Raising a 2-RDM bound without knowing the answer: 6 electrons in 6 orbitals of cyclopentadienone with its O–C2 bond stretched to 1.40 Å

Cyclopentadienone (C₅H₄O, SMILES O=C1C=CC=C1, with its heavy atoms numbered from the left), with its O–C2 bond stretched from 1.20 to 1.40 Å. Bond lengths in Å: C5–C6 1.33; C2–C6 1.50. We keep 6 electrons in 6 localized RHF/6-31G orbitals, and freeze the other 36. Filled in the mean field: 1 = σ(O–C2), 2 = σ(C2–C6), 3 = π(C5–C6). Empty: 4 = π*(C5–C6), 5 = σ*(C2–C6), 6 = σ*(O–C2).

H = Σ h_pq E_pq + ½ Σ (pq|rs)(E_pq E_rs − δ_qr E_ps), where E_pq = a_p†a_q + b_p†b_q, and a and b annihilate up and down electrons. Our bounds are for this finite model, defined by these rounded integrals, with h_pq = h_qp, (pq|rs) = (qp|rs) = (rs|pq) and all others zero. Repulsion integrals under 4 were replaced by their mean field. All energies are in millihartree.
h11 = −2954, h22 = −3030, h33 = −2045, h44 = −1724, h55 = −2049, h66 = −1928, h12 = −100, h15 = −52, h16 = 167, h25 = −75, h26 = 10, h34 = 267, h56 = 82
(11|11) = 788, (11|22) = 389, (11|33) = 214, (11|44) = 213, (11|55) = 400, (11|66) = 710, (22|22) = 706, (22|33) = 383, (22|44) = 382, (22|55) = 642, (22|66) = 415, (33|33) = 441, (33|44) = 454, (33|55) = 386, (33|66) = 224, (44|44) = 494, (44|55) = 391, (44|66) = 222, (55|55) = 634, (55|66) = 425, (66|66) = 689
(12|12) = 11, (15|15) = 16, (16|16) = 190, (23|23) = 22, (24|24) = 19, (25|25) = 154, (26|26) = 21, (34|34) = 134, (35|35) = 14, (45|45) = 18, (56|56) = 24
(11|12) = 11, (11|15) = −17, (11|16) = 67, (11|25) = 96, (11|26) = −34, (11|34) = −35, (11|56) = −5, (22|12) = 6, (22|15) = 27, (22|16) = −91, (22|25) = 13, (22|26) = 17, (22|34) = −103, (22|56) = −8, (33|12) = −5, (33|15) = 14, (33|16) = −32, (33|25) = −67, (33|26) = 14, (33|34) = −10, (33|56) = −6, (44|12) = −6, (44|15) = 15, (44|16) = −27, (44|25) = −78, (44|26) = 14, (44|34) = 11, (44|56) = −7, (55|15) = 21, (55|16) = −90, (55|26) = 15, (55|34) = −103, (66|12) = 8, (66|15) = −15, (66|16) = 45, (66|25) = 105, (66|26) = −24, (66|34) = −36
(12|15) = 10, (12|16) = −13, (12|25) = 14, (12|26) = −13, (12|56) = −12, (15|16) = −8, (15|25) = −7, (15|26) = −10, (15|34) = −8, (15|56) = −16, (16|25) = −38, (16|26) = −8, (16|34) = 6, (16|56) = −12, (23|24) = −19, (23|35) = −13, (23|45) = 17, (24|35) = 14, (24|45) = −17, (25|26) = −9, (25|34) = 38, (25|56) = 11, (26|56) = 18, (34|56) = 6, (35|45) = −14

We want a good lower bound on the energy E of the lowest singlet, and will compare with a trial state only at the end. The variational 2-RDM (two-electron reduced density matrix) lower bound, or bootstrap, is a semidefinite program. Its unknowns are the one- and two-body moments (expectation values), and it minimizes ⟨H⟩ under conditions that the true state meets. The moments that it finds, the minimizer, need not be those of any state. They can be taken real, and averaged over spin rotations and the changes of orbitals' signs that leave H unchanged. We start with the sum rules ⟨N⟩ = 6, ⟨E_pq N⟩ = 6⟨E_pq⟩ and ⟨S²⟩ = 0, and with ⟨O†O⟩ ≥ 0 for every O that removes two electrons (the P condition), adds two (Q) or moves one (G). At each step we try further conditions, going on to larger ones, up to a limit, if none gains much. We shortlist them by their results, and from that list keep the cheapest that gains at least three quarters as much as the best.

For orbital 1, say, α1 = a1†a1, β1 = b1†b1, α1′ = 1 − α1, n1 = E11, m1 = 2 − n1, S1 is its spin, and z1, s1 and d1 project on zero, single and double occupation. Numbers are computed in floating point unless they are called proved. Proved bounds are rounded outwards. Unproved energies and gains can be off by 1 in their last digit, as we round them so that they add up. Working uses the printed numbers, an expectation value given without working uses the unrounded moments, and a 0 may be a small number rounded.

Step 1. P, Q and G give −10306.969. We show a few of the moments, rounded, in units of 10⁻⁴.
moment | meaning | minimizer
n4 | electrons in π*(C5–C6) | 700
m3 | holes in π(C5–C6) | 700
n6 | electrons in σ*(O–C2) | 180
m3n4 | holes in π(C5–C6) times electrons in π*(C5–C6) | 1388
m1n6 | holes in σ(O–C2) times electrons in σ*(O–C2) | 351
m3n6 | holes in π(C5–C6) times electrons in σ*(O–C2) | 319
S4·S5 | spin correlation of π*(C5–C6) and σ*(C2–C6) | −8
S2·S3 | spin correlation of σ(C2–C6) and π(C5–C6) | −7
S2·S5 | spin correlation of σ(C2–C6) and σ*(C2–C6) | −7
E43² | a pair from π(C5–C6) to π*(C5–C6) | −3615
E61² | a pair from σ(O–C2) to σ*(O–C2) | −1824
E52² | a pair from σ(C2–C6) to σ*(C2–C6) | −1647

Erdahl's T2 condition is ⟨O†O + OO†⟩ ≥ 0 for any sum O of products of a creator followed by two annihilators. The three-body terms cancel. The negative eigenvalues of the whole T2 matrix, over spin orbitals, add up to −4366 in those units, with most weight on products of the orbitals 4†36 (11%), 3†14 (11%), 4†34 (5%) and 3†34 (4%).

To find the numbered tests, we scan thousands of simple inequalities at the minimizer, and pick a few that it breaks, favouring short ones with a large estimated gain.

(1) W = S2·S3 − 3 S2·S4 vanishes unless σ(C2–C6) has an unpaired electron. If only orbital 3 has one too, W ≥ −¾, and if only 4 has, W ≥ −¾. If both have, W is −½ in the quartet and ½ ± ½√13 in the doublets. So, rounding down, W ≥ −(11/8) s2.
⟨(11/8) s2 + S2·S3 − 3 S2·S4⟩ = (11/8)(11) + (−7) − 3(7) ≈ −12.9, which is impossible.

(2) The spin of σ(C2–C6) can't pair fully with σ(O–C2), π(C5–C6) and σ*(C2–C6) at once. They have spin j ≤ 3/2, and its product with a spin ½ is at least −(j + 1)/2. So S2·(S1 + S3 + S5) ≥ −(5/4) s2.
⟨(5/4) s2 + S1·S2 + S2·S3 + S2·S5⟩ = (5/4)(11) + (−5) + (−7) + (−7) = −5.25, which is impossible.

T2′ extends T2 by letting each of its two squares add its own single annihilators, on any of the same orbitals, to O. Braces limit O to some orbitals. Three sets in braces give the orbitals for each of O's three factors. Doublet or quartet limits O to that spin. We can ask that a few orbitals have a positive reduced density matrix, with only the electron numbers and spins that the other orbitals can complete. Its higher moments are new unknowns, shared with any other condition on those orbitals.
A condition's cost is its number of Lagrange multipliers: one for an equation or inequality, and r(r + 1)/2 for each spin block with r rows, which makes 2034 for P, Q and G. Its least eigenvalue is that of its matrix at the current minimizer, in the moments' units, with a row for each distinct product of operators. Its gain is the rise in the bound when we add it and solve again. A density matrix has a row for each allowed state. Higher moments are chosen to make the least eigenvalue as large as possible, even where kept conditions share them.
To search for good orbitals for a type of condition, we estimate the gains of many choices, solve with up to three of the most promising, and list the best. Other candidates may just take the orbitals of a numbered test. In all we solve with 12 conditions, and list 6.
condition | cost | least eigenvalue | gain
(2) alone | 1 | – | 0.027
density matrix of {2,4} | 15 | −2.0 | 0.035
quartet T2 on {2,4,5} | 45 | −4.2 | 0.078
density matrix of {2,3,4} | 105 | −0.52 | 0.262
T2′ on {2,5}†{3,4}{3,4} | 139 | −18 | 0.648
quartet T2 on {2,4,5}†{2,3,4}{3,4,5} | 171 | −19 | 1.050
We keep quartet T2 on {2,4,5}†{2,3,4}{3,4,5}, and the bound rises to −10305.919.

Step 2. From here on we mostly pick moments that have changed a lot, or that a test below depends on.
moment | meaning | last minimizer | minimizer
m2n6 | holes in σ(C2–C6) times electrons in σ*(O–C2) | 50 | 66
n4n5 | electrons in π*(C5–C6) times electrons in σ*(C2–C6) | 88 | 46
S1·S2 | spin correlation of σ(O–C2) and σ(C2–C6) | −5 | −9
S2·S6 | spin correlation of σ(C2–C6) and σ*(O–C2) | 4 | 6
E53² | a pair from π(C5–C6) to σ*(C2–C6) | 17 | −147

T1 is like T2, but for products of three annihilators. The negative eigenvalues of T1 add up to −767, led by 144 (14%), 336 (13%), 245 (9%) and 136 (8%). Those of T2 add up to −4012, led by 4†36 (12%), 3†14 (10%), 4†34 (4%) and 3†34 (3%).

(3) An odd number of electrons in σ(O–C2), σ(C2–C6) and σ*(O–C2) leaves a net spin. With Y = m1 + m2 − n6 − 1 and T = S1 + S2 − S6, Y + 2Tz is odd, so its square is at least 1, and averaging over rotations gives 3Y² + 4T² ≥ 3.
⟨Y²⟩ = ⟨1 − m1 − m2 + 3 n6 + 2 z1 + 2 z2 + 2 d6 + 2 m1m2 − 2 m1n6 − 2 m2n6⟩ = 10000 − 180 − 159 + 3(181) + 2(85) + 2(68) + 2(88) + 2(61) − 2(352) − 2(66) = 9972
⟨T²⟩ = ⟨¾ s1 + ¾ s2 + ¾ s6 + 2 S1·S2 − 2 S1·S6 − 2 S2·S6⟩ = ¾(10) + ¾(23) + ¾(4) + 2(−9) − 2(−3) − 2(6) = 3.75
⟨3Y² + 4T² − 3⟩ = 3(9972) + 4(3.75) − 30000 = −69, which is impossible.

(4) W = S1·S2 − S1·S3 vanishes unless σ(O–C2) has an unpaired electron. If only orbital 2 has one too, W ≥ −¾, and if only 3 has, W ≥ −¼. If both have, W is 0 in the quartet and ±½√3 in the doublets. So, rounding down, W ≥ −⅞ s1.
⟨⅞ s1 + S1·S2 − S1·S3⟩ = ⅞(10) + (−9) − 7 = −7.25, which is impossible.

(5) The spin of σ(C2–C6) can couple to σ*(O–C2) only while that holds one electron, and S2·S6 is −¾ in a singlet and ¼ in a triplet. So S2·S6 ≤ ¼ s6.
⟨¼ s6 − S2·S6⟩ = ¼(4) − 6 = −5, which is impossible.

Occupation probabilities are only the diagonal of a density matrix: each pattern of up and down electrons on the orbitals gets a nonnegative probability.
We solve with 29 conditions, and list 12. From a long list like this one we also drop some at random, but never the best of all.
condition | cost | least eigenvalue | gain
(3) alone | 1 | – | 0.021
density matrix of {2,6} | 15 | −2.5 | 0.029
(5) for every choice of orbitals | 30 | – | 0.029
occupation probabilities of {1,2,6} | 36 | −0.18 | 0.021
density matrix of {1,2,6} | 105 | −0.77 | 0.434
T2′ on {5,6}†{1}{5,6} | 115 | −8.1 | 0.164
(4) for every choice of orbitals | 120 | – | 0.027
quartet T2 on {1,2,5,6} | 300 | −13 | 0.463
doublet T2 on {1,3,4}†{3,4}{1,3,4} | 300 | −78 | 0.024
density matrices of {1,2,5}, {1,2,6}, {1,5,6} and {2,5,6} | 420 | −1.1 | 0.599
T1 on {1,2,3,5,6} | 875 | −15 | 0.740
T2′ on {1,2,5,6}†{1,2}{1,2,6} | 898 | −16 | 0.434
We keep the density matrices of {1,2,5}, {1,2,6}, {1,5,6} and {2,5,6}, and the bound rises to −10305.320.

Step 3. The unit is now 10⁻⁵.
moment | meaning | last minimizer | minimizer
z3 | π(C5–C6) empty | 3361 | 3389
m1m2 | holes in σ(O–C2) times holes in σ(C2–C6) | 610 | 231
m2n6 | holes in σ(C2–C6) times electrons in σ*(O–C2) | 662 | 278
S3·S5 | spin correlation of π(C5–C6) and σ*(C2–C6) | 44 | 65
E65 | an electron from σ*(C2–C6) to σ*(O–C2) | 13 | −188

The negative eigenvalues of T1 add up to −5438, led by 336 (18%), 144 (17%), 245 (14%) and 136 (14%). Those of T2 add up to −29164, led by 4†36 (15%), 3†14 (12%), 4†34 (5%) and 3†34 (4%).

(6) The spin of π(C5–C6) can't pair fully with σ(C2–C6) and π*(C5–C6) at once. They have spin j ≤ 1. So S3·(S2 + S4) ≥ −s3.
⟨s3 + S2·S3 + S3·S4⟩ = 95 + (−92) + (−67) = −64, which is impossible.

(7) The spin of σ*(C2–C6) can couple to π(C5–C6) only while that holds one electron. So S3·S5 ≤ ¼ s3.
⟨¼ s3 − S3·S5⟩ = ¼(95) − 65 ≈ −41, which is impossible.

We solve with 19 conditions, and list 12.
condition | cost | least eigenvalue | gain
(7) alone | 1 | – | 0.071
(6) alone | 1 | – | 0.055
(7) for every choice of orbitals | 30 | – | 0.071
(6) for every choice of orbitals | 60 | – | 0.055
density matrix of {3,4,5} | 105 | −5.6 | 0.181
quartet T2 on {2,3,4,5} | 300 | −82 | 0.241
quartet T2 on {3,4,5}†{2,4,5}{1,3,4,5} | 378 | −121 | 0.198
T2′ on {3}†{1,2,3,5}{2,3,4,6} | 911 | −94 | 0.160
density matrices of {2,3,4,5} and {2,3,5,6} | 1720 | −3.3 | 0.450
quartet T2 on {1,2,3,5}†{1,3,4,5,6}{2,3,4,5,6} | 1830 | −156 | 0.385
T2 on {2,3,4,5}†{3,4,5}{2,3,4,5} | 2130 | −138 | 0.280
all of T1 | 2695 | −555 | 0.555
We keep the density matrices of {2,3,4,5} and {2,3,5,6}, and the bound rises to −10304.870.

Step 4. The unit is now 10⁻⁴.
moment | meaning | last minimizer | minimizer
z3 | π(C5–C6) empty | 339 | 331
m1m3 | holes in σ(O–C2) times holes in π(C5–C6) | 273 | 276
m2m3 | holes in σ(C2–C6) times holes in π(C5–C6) | 61 | 32
m2n4 | holes in σ(C2–C6) times electrons in π*(C5–C6) | 64 | 35
E32² | a pair from σ(C2–C6) to π(C5–C6) | 57 | 42

The negative eigenvalues of T1 add up to −350, led by 144 (26%), 336 (25%), 245 (8%) and 136 (6%). Those of T2 add up to −2080, led by 3†14 (18%), 4†36 (17%), 4†34 (6%) and 1†33 (4%).

(8) This tests the amplitude for moving a pair from π(C5–C6) to π*(C5–C6) with the T2 operators u = b1†a3b3 and v = b1†a4b4, writing (u,v) for ⟨u†v + vu†⟩.
(u,u) = ⟨β1′α3β3 + β1α3′β3′⟩ = ⟨½ m1 + z3 − ½ m1m3⟩ = ½(178) + 331 − ½(276) = 282
(v,v) = ⟨β1′α4β4 + β1α4′β4′⟩ = ⟨1 − ½ m1 − n4 + d4 + ½ m1n4⟩ = 10000 − ½(178) − 684 + 332 + ½(276) = 9697
(u,v) = ⟨a4†b4†b3a3⟩ = ⟨½ E43²⟩ = ½(−3570) = −1785
For O = 5u + v, (O,O) = 25(282) + 9697 + 10(−1785) = −1103, which is impossible.

We solve with 16 conditions, and list 11.
condition | cost | least eigenvalue | gain
density matrix of {1,3,4} | 105 | −5.5 | 0.014
density matrices of {1,3,4}, {1,3,6}, {1,4,6} and {3,4,6} | 420 | −6.1 | 0.018
T2 on {1,3,4} | 423 | −78 | 0.009
density matrix of {1,2,5,6} | 860 | −0.13 | 0.248
T2′ on {1,2,3,4}†{3,4}{1,3,4} | 898 | −116 | 0.011
all of T1 | 2695 | −50 | 0.173
quartet T2 on {1,2,3,4,5}†{1,3,4,5,6}{2,3,4,5,6} | 2850 | −51 | 0.142
T2′ on {1,2,5,6} | 2928 | −5.4 | 0.181
quartet T2 | 4095 | −51 | 0.160
T2′ on {1,2,3,4,5}†{1,3,4,6}{2,3,4,6} | 9403 | −127 | 0.116
all of T2′ | 30201 | −156 | 0.380
We keep all of T2′, and the bound rises to −10304.490.

We stop here, as the conditions have grown too costly.

How much is still missing? The bound has risen by 2.479, while the sum of T2's negative eigenvalues, in units of 10⁻⁴, has gone from −4366 to 0. But that sum can't see what T2 itself misses, so a small one doesn't mean a small gap. To know, we need an upper bound.
A configuration lists the number of electrons in each orbital. The upper bound comes from a trial state, here the lowest singlet eigenvector, at −10304.467. Its main configurations, with their weights rounded down, are 222000 95.0%, 220200 3.2%, 022002 0.78%, 202020 0.57%, 211110 0.16%, 112011 0.06%. So the gap was 2.502 and is now 0.023, with 99% of it closed.

These four additions cost 32512. Leaving out each addition in turn would lose 0.000, 0.000, 0.002 and 0.380. So the density matrices of {1,2,5}, {1,2,6}, {1,5,6} and {2,5,6}, for one, could now be dropped. For comparison, P, Q and G would leave 0.354 with all of T1 at a cost of 2695, or 0.025 with all of T2′ at a cost of 30201.

For the conditions that we kept, the Lagrange multipliers write H as a constant plus terms with nonnegative expectation values (a sum-of-squares certificate, too long to print). Rounding them and the trial state, checking in exact arithmetic and rounding the result outwards proves −10304.491 ≤ E ≤ −10304.466.
Evaluating the certificate in the trial state shows where the remaining gap is, rounded so as to add up: 0.015 in G, 0.001 in the density matrices of {2,3,4,5} and {2,3,5,6} and 0.007 in all of T2′. The other conditions have under 0.001 each.